Confining the equilibrium size of ¹A₁ in two electrons on charges 1, 1/2, 1/2 and 1/2 (regular tetrahedron)

Two electrons move in the continuum around fixed point charges: X(1), X(2), X(3) and X(4) form a regular tetrahedron of edge R. In atomic units Ĥ = h₁ + h₂ + 1/r₁₂ + C/R, with h = −∇²/2 − 1/r_X(1) − (1/2)/r_X(2) − (1/2)/r_X(3) − (1/2)/r_X(4). Here C/R is the centres' exact repulsion, so C is 3·(1/4)/1 + 3·(1/2)/1 = 2.25. The point group is C3v, with X(1) at (0, 0, 0.49)R, X(2) at (0.58, 0, −0.33)R, X(3) at (−0.29, 0.50, −0.33)R and X(4) at (−0.29, −0.50, −0.33)R. E(R) is the lowest level in ¹A₁ (totally symmetric). Where is its minimum, with the shape held fixed?

Bounds are rounded outwards (lower ones down, upper ones up), and each chord's constant term comes from its rounded slope. Gaps and percentages come from the printed numbers, and the gaps are rounded up.

At each size, h is replaced by certified lower bounds on its levels, and 1/r₁₂ by the smaller (Q r₁₂ Q)⁻¹ on a set Q of orbital pairs. That is Bazley's lower bound on E, and it also gives a ρ below the next level. A normalized ψ of K correlated Gaussians gives the upper bound λ, with residual r = (Ĥ − λ)ψ. For a shift c that makes Ĥ + c positive, (Ĥ − E)(Ĥ − ρ)/(Ĥ + c) ≥ 0. This weighted form of Temple's inequality puts E within the gap μ(ρ + c)/(ρ − λ) of λ, for a certified μ ≥ ⟨r|(Ĥ + c)⁻¹|r⟩, rounded up far enough to cover the rounding of λ. An uncertified scan with a small basis locates the well and guides the choice of sizes. At R = 1.87, where ρ = −0.455 and c = 3.057:

K | λ | weighted gap
8 | −0.9176 | 0.00664·2.602/0.4626 ≤ 0.0374
16 | −0.92015 | 0.00141·2.602/0.46515 ≤ 0.00789
32 | −0.92065 | 0.000191·2.602/0.46565 ≤ 0.00107
64 | −0.920717 | 2.22×10⁻⁵·2.602/0.465717 ≤ 0.000125
128 | −0.9207245 | 2.42×10⁻⁶·2.602/0.4657245 ≤ 0.0000136

The well's lowest upper bound is U = −0.9207245, at R = 1.87. Other sizes, each with its own c, can do with fewer Gaussians where they lie well above that:

R | Bazley | ρ | K | λ | weighted gap | best lower bound L | seconds
0.6 | 0.1330 | 1.165 | 8 | 0.1748 | 0.0105·5.415/0.9902 ≤ 0.0575 | 0.1330 | 8.5
1.3 | −0.8772 | −0.217 | 16 | −0.85195 | 0.00133·3.153/0.63495 ≤ 0.00661 | −0.85856 | 8.7
1.7 | −0.9384 | −0.409 | 64 | −0.916833 | 2.17×10⁻⁵·2.708/0.507833 ≤ 0.000116 | −0.916949 | 20
1.825 | −0.9403 | −0.445 | 128 | −0.9204828 | 2.47×10⁻⁶·2.623/0.4754828 ≤ 0.0000137 | −0.9204965 | 58
1.856 | −0.9400 | −0.452 | 128 | −0.9207014 | 2.65×10⁻⁶·2.616/0.4687014 ≤ 0.0000148 | −0.9207162 | 59
1.87 | −0.9398 | −0.455 | 128 | −0.9207245 | 2.42×10⁻⁶·2.602/0.4657245 ≤ 0.0000136 | −0.9207381 | 57
1.885 | −0.9398 | −0.459 | 128 | −0.9206996 | 2.25×10⁻⁶·2.588/0.4616996 ≤ 0.0000127 | −0.9207123 | 60
1.92 | −0.9390 | −0.467 | 128 | −0.9204540 | 2.02×10⁻⁶·2.582/0.4534540 ≤ 0.0000116 | −0.9204656 | 56
2.06 | −0.9339 | −0.493 | 64 | −0.917254 | 2.23×10⁻⁵·2.515/0.424254 ≤ 0.000133 | −0.917387 | 20
2.6 | −0.9001 | −0.556 | 32 | −0.88711 | 0.000241·2.399/0.33111 ≤ 0.00175 | −0.88886 | 11
5 | −0.7590 | −0.627 | 8 | −0.748 | 0.00700·2.403/0.121 ≤ 0.140 | −0.7590 | 6.1
11 | −0.6589 | −0.632 | 8 | −0.6562 | 0.00337·2.644/0.0242 ≤ 0.3682 | −0.6589 | 6.4

Scaling lengths by R turns R²Ĥ into a kinetic energy plus R times a fixed potential, so R²E is concave and lies above its chords. Between sizes a and b, R²(E − U) is therefore at least its own chord less |U|(R − a)(b − R). Give each size with L > U the reach w = R√((L − U)/|U|), rounded down. By Cauchy–Schwarz, E stays above U between two sizes whose reaches add up to more than the step between them:

R | L − U | w | w + next w, against the step
0.6 | 1.0537245 | 0.641 | 0.978 > 0.7
1.3 | 0.0621645 | 0.337 | 0.445 > 0.4
1.7 | 0.0037755 | 0.108 | 0.1367 > 0.125
1.825 | 0.0002280 | 0.0287 | 0.03427 > 0.031
1.856 | 0.0000083 | 0.00557 | —
1.87 | −0.0000136 | no reach | —
1.885 | 0.0000122 | 0.00686 | 0.03896 > 0.035
1.92 | 0.0002589 | 0.0321 | 0.1561 > 0.14
2.06 | 0.0033375 | 0.124 | 0.607 > 0.54
2.6 | 0.0318645 | 0.483 | 2.573 > 2.4
5 | 0.1617245 | 2.09 | 7.95 > 6
11 | 0.2618245 | 5.86 | —

For small R, uniting the centres and dropping the electrons' repulsion (1s², charge 5/2) gives E ≥ −6.25 + 2.25/R, which is at least −0.63 up to R = 0.4. Its reach there is 0.224, and 0.865 > 0.2 joins it to R = 0.6. Over R ≤ 11, then, E is lowest between R = 1.856 and 1.885 (±0.78%), which proves a local minimum. The chords there, rounded down to R²E ≥ 3.2057008 − 3.4360588R and 3.2341273 − 3.4512601R, keep E above −0.920743 and −0.920743, so that minimum is in [−0.920743, −0.9207245]. Reaching R = 11 from there costs at least 0.2618245. The minimum is between 0.2957245 and 0.295743 below separated centres with one 1s electron on a charge 1 and one 1s electron on a charge 1/2 (−1/2 − 1/8 = −0.625), a depth known to ±0.0031%. Other ways of breaking up, or of changing shape, may lie lower. Bazley's bounds alone first exceed U at R = 1.3 and 2.6, going outwards.